He₅⁹⁺ as an even chain of five: a lower bound from the local energy of a combination of Slater functions

An electron moves around these fixed nuclei, with positions (x, y, z) in bohr:
  1: charge 2 at (0, 0, −1.6)
  2: charge 2 at (0, 0, −0.8)
  3: charge 2 at (0, 0, 0)
  4: charge 2 at (0, 0, 0.8)
  5: charge 2 at (0, 0, 1.6)
E is the ground-state energy. In atomic units, without the constant repulsion between the nuclei, H = −∇²/2 + V, where V is the sum over the nuclei of −(charge)/(distance from the nucleus). Write Δ for ∇².
A variational calculation with many Gaussians gives E ≈ −9.680 (computed). The task is to prove a lower bound without a basis set.

Terms that are alike share a coefficient, and are written as sums:
  Σ is over all the nuclei
  Σ_A is over nuclei 1 and 5
  Σ_B is over nuclei 2 and 4
  Σ_C is over nucleus 3
  Σ_K is over the pairs (1, 2) and (5, 4), 0.80 apart
  Σ_L is over the pairs (2, 3) and (4, 3), 0.80 apart
Inside a sum, a is the electron's distance from the first nucleus and b from the second. So |∇a| = 1 and Δa = 2/a, and c = ∇a·∇b is the cosine of the angle between the directions to the two nuclei. Also r² = x² + y² + z².

For a positive function P, which may have cusps but no kink across a surface, the local energy of φ = P is
  W = Hφ/φ = V − ΔP/(2P).
For any state ψ, integration by parts gives ⟨ψ|H − W|ψ⟩ = ∫|∇ψ − ψ∇φ/φ|²/2 ≥ 0, so E ≥ inf W (Barta's inequality). If P is a linear combination of fixed functions, W ≥ a given bound is one linear constraint on the coefficients for each point, so the best bound comes from linear programs, and needs no integrals. Only a few constraints are active. Adding a multiple of f to P changes W at the rate ((V − W)f − Δf/2)/P. The sum of these rates, weighted by the active constraints' Lagrange multipliers, is the rate at which the best bound starts to change, so it gives the coefficient's sign. The exception is an f that outgrows P far away, as a negative coefficient would then make P negative. Limits are for ε → 0⁺. Where W diverges, the constraint is that its leading coefficient is not negative, and the rates are those of that coefficient. The rates use the printed coefficients. Multipliers and optimized values are only computed. The multipliers add up to 1, apart from those where W diverges, and negligible ones are left out. “Proved” means that P > 0 and W ≥ the bound were verified for all configurations by interval arithmetic on boxes, with 1/r as a coordinate far away, and with each pole bounded through its coefficient. Proved bounds are rounded down, and the gaps and their percentages come from the bounds and E as printed.

Far away, W tends to −k²/2 if P falls off as exp(−kr), so the bound can only approach E if k ≤ √(−2E) ≈ 4.40. Start with equal orbitals on all the nuclei, P = Σ(exp(−3.8a)). At a nucleus, W has a pole with coefficient 3.8/P minus the charge. For one nucleus of each kind:
  nucleus 1: P ≈ 1.050, coefficient 1.619
  nucleus 2: P ≈ 1.098, coefficient 1.461
  nucleus 3: P ≈ 1.100, coefficient 1.455
No pole is negative, and E ≥ −12.4 is proved, which leaves a gap of 2.7 to the computed E. W is lowest at (0, 0, 0.4), 0.40 from nuclei 3 and 4, which is constraint (1).

Each new term comes from a scan of simple ones, with exponents and constants sized from the variational calculation. Every candidate in turn is added, with all the coefficients roughly optimized, and is set aside if that fails or makes them very large. One of the rest is picked by how close its bound comes to the computed E, with a penalty for a long formula. The other candidates shown are sampled afterwards, favouring those that gain, but leaving out any that beat it or nearly tie. Pairs of the candidates shown are tried too, though some may be skipped. A pair is kept only if it looks clearly better than those tried that include the term picked and have no tiny coefficient. The search also tries dropping a term that it added earlier. These tries are reported only when they are adopted.

Round 1. About 90 candidates are tried for a term βf, including these:
  f = Σ_K((a − b)² exp(−1.9a − 1.9b)), Δf = Σ_K((4(a − b)/a − 3.8(a − b)²/a − 4(a − b)/b − 3.8(a − b)²/b + 4(1 − c) + 7.22(1 + c)(a − b)²) exp(−1.9a − 1.9b)).
  f = Σ_A(a exp(−6a)), Δf = Σ_A((2/a − 24 + 36a) exp(−6a)).
  f = Σ_L(exp(−3.04a − 0.76b)), Δf = Σ_L((−6.08/a − 1.52/b + 0.5776(17 + 8c)) exp(−3.04a − 0.76b)).
  f = Σ_L((a − b)² exp(−1.9a − 1.9b)), Δf = Σ_L((4(a − b)/a − 3.8(a − b)²/a − 4(a − b)/b − 3.8(a − b)²/b + 4(1 − c) + 7.22(1 + c)(a − b)²) exp(−1.9a − 1.9b)).
With all the coefficients optimized again:
  f | rate at (1) | best β | bound
  Σ_K((a − b)² exp(−1.9a − 1.9b)) | 0.068 | 0.54 | −12.32
  Σ_A(a exp(−6a)) | −0.021 | −2.1 | −12.31
  Σ_L(exp(−3.04a − 0.76b)) | 2.1 | 1.1 | −11.52
  Σ_L((a − b)² exp(−1.9a − 1.9b)) | −1.8 | −0.75 | −11.36
Keep Σ_L((a − b)² exp(−1.9a − 1.9b)), so that P = Σ(exp(−3.8a)) + β Σ_L((a − b)² exp(−1.9a − 1.9b)).
With β = −0.7, E ≥ −11.39 is proved, which leaves a gap of 1.7.
At the optimum, the active constraints are:
  (1) (0, 0, 1.17), 0.37 from nucleus 4: multiplier 0.77
  (2) (0.5, 0, 0.24), 0.55 from nucleus 3: multiplier 0.23

Round 2. About 90 candidates are tried for a term γf, including these:
  f = Σ_L(exp(−3.8a − 1.9b)), Δf = Σ_L((−7.6/a − 3.8/b + 3.61(5 + 4c)) exp(−3.8a − 1.9b)).
  f = Σ_L((b − a) exp(−3.8b)), Δf = Σ_L((−2/a + 2/b − 15.2 + 7.6a/b − 14.44a + 14.44b + 7.6c) exp(−3.8b)).
  f = Σ_B(exp(−10a)), Δf = Σ_B((100 − 20/a) exp(−10a)).
  f = Σ_B(exp(−6a)), Δf = Σ_B((36 − 12/a) exp(−6a)).
  f = Σ_L((a − b) exp(−3.8a)), Δf = Σ_L((2/a − 2/b − 15.2 + 7.6b/a + 14.44a − 14.44b + 7.6c) exp(−3.8a)).
  f = Σ_L(b exp(−3.8a)), Δf = Σ_L((2/b − 7.6b/a + 14.44b − 7.6c) exp(−3.8a)). It outgrows P far away, so γ ≥ 0.
With all the coefficients optimized again:
  f | rates at (1), (2) | weighted sum | best γ | bound
  Σ_L(exp(−3.8a − 1.9b)) | −0.41, −0.34 | −0.39 | −0.80 | −11.14
  Σ_L((b − a) exp(−3.8b)) | 0.041, 1.1 | 0.28 | 0.30 | −11.29
  Σ_B(exp(−10a)) | −1.5, −0.11 | −1.2 | −0.16 | −11.34
  Σ_B(exp(−6a)) | −1.0, −0.61 | −0.91 | −0.32 | −11.21
  Σ_L((a − b) exp(−3.8a)) | −1.5, 0.93 | −0.94 | no gain (meaning under about 1% of what is left to gain)
  Σ_L(b exp(−3.8a)) | 2.3, −0.48 | 1.7 | no gain
Keep Σ_L(exp(−3.8a − 1.9b)), so that P = Σ(exp(−3.8a)) + β Σ_L((a − b)² exp(−1.9a − 1.9b)) + γ Σ_L(exp(−3.8a − 1.9b)).
With γ = −0.8 and β = −1.7, E ≥ −11.15 is proved, which leaves a gap of 1.5.
At the optimum, the active constraints are:
  (1) (0, 0, 1.16), 0.36 from nucleus 4: multiplier 0.9
  (2) (0, 0, 0.55), 0.25 from nucleus 4: multiplier 0.1

Round 3. So far k = 3.8. Try other values in P = Σ(exp(−ka)) + β Σ_L((a − b)² exp(−0.5ka − 0.5kb)) + γ Σ_L(exp(−ka − 0.5kb)), optimizing the coefficients for each:
  k = 3.1: −10.88
  k = 3.5: −10.95
  k = 3.8: −11.14
  k = 4.1: −11.49
  k = 4.4: −12.21
Keep k = 3.1, so that P = Σ(exp(−3.1a)) + β Σ_L((a − b)² exp(−1.55a − 1.55b)) + γ Σ_L(exp(−3.1a − 1.55b)).
With γ = 0 and β = −0.6, E ≥ −10.88 is proved, which leaves a gap of 1.2.
At the optimum, the active constraints are:
  (1) (0, 0, 1.14), 0.34 from nucleus 4: multiplier 0.75
  (2) (0, 0, 0.29), 0.29 from nucleus 3: multiplier 0.25

Round 4. About 90 candidates are tried for a term δf, including these:
  f = Σ_K((a − b) exp(−3.1a)), Δf = Σ_K((2/a − 6.2(a − b)/a − 2/b + 6.2(c − 1) + 9.61(a − b)) exp(−3.1a)).
  f = Σ_K(exp(−3.1a − 1.55b)), Δf = Σ_K((−6.2/a − 3.1/b + 2.4025(5 + 4c)) exp(−3.1a − 1.55b)).
  f = Σ_K(exp(−1.55a − 1.55b)), Δf = Σ_K((−3.1/a − 3.1/b + 4.805(1 + c)) exp(−1.55a − 1.55b)).
  f = Σ_B(a² exp(−6a)), Δf = Σ_B((6 − 36a + 36a²) exp(−6a)).
  f = Σ_K((b − a) exp(−3.1b)), Δf = Σ_K((−2/a + 2/b − 6.2(b − a)/b + 6.2(c − 1) + 9.61(b − a)) exp(−3.1b)).
  f = Σ_K(exp(−5a − 5b)), Δf = Σ_K((−10/a − 10/b + 50 + 50c) exp(−5a − 5b)).
  f = Σ_L(a² exp(−3.1b)), Δf = Σ_L((6 − 6.2a²/b + 9.61a² − 12.4ac) exp(−3.1b)). It outgrows P far away, so δ ≥ 0.
With all the coefficients optimized again:
  f | rates at (1), (2) | weighted sum | best δ | bound
  Σ_K((a − b) exp(−3.1a)) | 2.8, −0.15 | 2.1 | 0.089 | −10.74
  Σ_K(exp(−3.1a − 1.55b)) | 1.8, −0.13 | 1.3 | 0.14 | −10.74
  Σ_K(exp(−1.55a − 1.55b)) | 2.5, −0.59 | 1.7 | 0.092 | −10.77
  Σ_B(a² exp(−6a)) | 0.16, 0.0044 | 0.12 | 1.2 | −10.77
  Σ_K((b − a) exp(−3.1b)) | 3.2, 0.69 | 2.6 | 0.36 | −10.51
  Σ_K(exp(−5a − 5b)) | 0.72, −0.0074 | 0.54 | 0.37 | −10.73
  Σ_L(a² exp(−3.1b)) | −0.56, −0.13 | −0.45 | no gain
Keep Σ_K((b − a) exp(−3.1b)), so that P = Σ(exp(−3.1a)) + β Σ_L((a − b)² exp(−1.55a − 1.55b)) + γ Σ_L(exp(−3.1a − 1.55b)) + δ Σ_K((b − a) exp(−3.1b)).
With δ = 0.4, γ = 0.6 and β = −0.5, E ≥ −10.54 is proved, which leaves a gap of 0.86.

Round 5. About 90 candidates are tried for a term ηf, including these:
  f = Σ_A(a exp(−6a)).
  f = exp(−3.1√(0.3 + r²)), Δf = (9.61r²/(0.3 + r²) + 3.1r²/((0.3 + r²)√(0.3 + r²)) − 9.3/√(0.3 + r²)) exp(−3.1√(0.3 + r²)).
  f = Σ_L(exp(−1.55a − 1.55b)), Δf = Σ_L((−3.1/a − 3.1/b + 4.805(1 + c)) exp(−1.55a − 1.55b)).
  f = Σ_K(exp(−0.62a − 2.48b)), Δf = Σ_K((−1.24/a − 4.96/b + 0.3844(17 + 8c)) exp(−0.62a − 2.48b)).
With all the coefficients optimized again:
  f | best η | bound
  Σ_A(a exp(−6a)) | −2.3 | −10.49
  exp(−3.1√(0.3 + r²)) | 0.79 | −10.24
  Σ_L(exp(−1.55a − 1.55b)) | 1.7 | −10.17
  Σ_K(exp(−0.62a − 2.48b)) | −0.23 | −10.40
Keep Σ_L(exp(−1.55a − 1.55b)), so that P = Σ(exp(−3.1a)) + β Σ_L((a − b)² exp(−1.55a − 1.55b)) + γ Σ_L(exp(−3.1a − 1.55b)) + δ Σ_K((b − a) exp(−3.1b)) + η Σ_L(exp(−1.55a − 1.55b)).
With η = 2, δ = 0.7, γ = 1.96 and β = 0.9, E ≥ −10.19 is proved, which leaves a gap of 0.51.
At the optimum, the active constraints are:
  (1) (0.41, 0, 0.28), 0.50 from nucleus 3: multiplier 0.69
  (2) (0, 0, 1.2), 0.40 from nuclei 4 and 5: multiplier 0.31
  (3) (ε, 0, 0.8), on nucleus 4: the coefficient of 1/ε in W, multiplier 0.7

Round 6. The term Σ_L((a − b)² exp(−1.55a − 1.55b)) now adds little, as the others alone can reach −10.18.
Drop it, so that P = Σ(exp(−3.1a)) + γ Σ_L(exp(−3.1a − 1.55b)) + δ Σ_K((b − a) exp(−3.1b)) + η Σ_L(exp(−1.55a − 1.55b)).
With η = 1.03, δ = 0.43 and γ = 0.8, E ≥ −10.2 is proved, which leaves a gap of 0.52.
At the optimum, the active constraints are:
  (1) (0.36, 0, 0.23), 0.43 from nucleus 3: multiplier 0.7
  (2) (0, 0, 1.2), 0.40 from nuclei 4 and 5: multiplier 0.3
  (3) (ε, 0, 0.8), on nucleus 4: the coefficient of 1/ε in W, multiplier 0.68

Round 7. About 90 candidates are tried for a term βf, including these:
  f = Σ_A(exp(−3.1a)), Δf = Σ_A((9.61 − 6.2/a) exp(−3.1a)).
  f = Σ_B(a² exp(−6a)).
  f = Σ_K((a + b) exp(−1.55a − 1.55b)), Δf = Σ_K((2/a − 3.1(a + b)/a + 2/b − 3.1(a + b)/b − 6.2(1 + c) + 4.805(1 + c)(a + b)) exp(−1.55a − 1.55b)). It outgrows P far away, so β ≥ 0.
  f = Σ_K((a − b)² exp(−1.55a − 1.55b)), Δf = Σ_K((4(a − b)/a − 3.1(a − b)²/a − 4(a − b)/b − 3.1(a − b)²/b + 4(1 − c) + 4.805(1 + c)(a − b)²) exp(−1.55a − 1.55b)).
  f = Σ_C(a³ exp(−3.1a)), Δf = Σ_C((12a − 24.8a² + 9.61a³) exp(−3.1a)). It outgrows P far away, so β ≥ 0.
  f = Σ_K((a − b) exp(−3.1a)).
With all the coefficients optimized again:
  f | rates at (1), (2), (3) | weighted sum | best β | bound
  Σ_A(exp(−3.1a)) | −0.094, −0.11, −0.12 | −0.18 | −0.41 | −10.12
  Σ_B(a² exp(−6a)) | −0.010, 0.099, −0.00025 | 0.023 | 0.25 | −10.18
  Σ_K((a + b) exp(−1.55a − 1.55b)) | −0.25, −0.56, −0.30 | −0.55 | no gain
  Σ_K((a − b)² exp(−1.55a − 1.55b)) | −0.062, −1.6, 0.27 | −0.34 | −0.39 | −10.13
  Σ_C(a³ exp(−3.1a)) | −0.29, −0.11, −0.062 | −0.28 | no gain
  Σ_K((a − b) exp(−3.1a)) | −0.053, 2.4, −0.037 | 0.66 | 0.41 | −10.08
Keep Σ_K((a − b) exp(−3.1a)), so that P = Σ(exp(−3.1a)) + γ Σ_L(exp(−3.1a − 1.55b)) + δ Σ_K((b − a) exp(−3.1b)) + η Σ_L(exp(−1.55a − 1.55b)) + β Σ_K((a − b) exp(−3.1a)).
With β = 0.4, η = 1.8, δ = 0.2 and γ = 0.06, E ≥ −10.1 is proved, which leaves a gap of 0.42.

So far, P = Σ(exp(−3.1a)) + 0.06 Σ_L(exp(−3.1a − 1.55b)) + 0.2 Σ_K((b − a) exp(−3.1b)) + 1.8 Σ_L(exp(−1.55a − 1.55b)) + 0.4 Σ_K((a − b) exp(−3.1a))
gives E ≥ −10.1. The gap is 4.3% of the binding energy, −E.

The search went further. Those steps are left out, as each gained little or was not proved, but they did lead to a better bound. The best one proved is E ≥ −10.06, which leaves a gap of 0.38, and comes from
  P = Σ(exp(−3.1a)) + 0.194 Σ_K((b − a) exp(−3.1b)) + 1.7 Σ_L(exp(−1.55a − 1.55b)) + 0.28 Σ_K((a − b) exp(−3.1a)) − 0.25 Σ_A(exp(−3.1a)).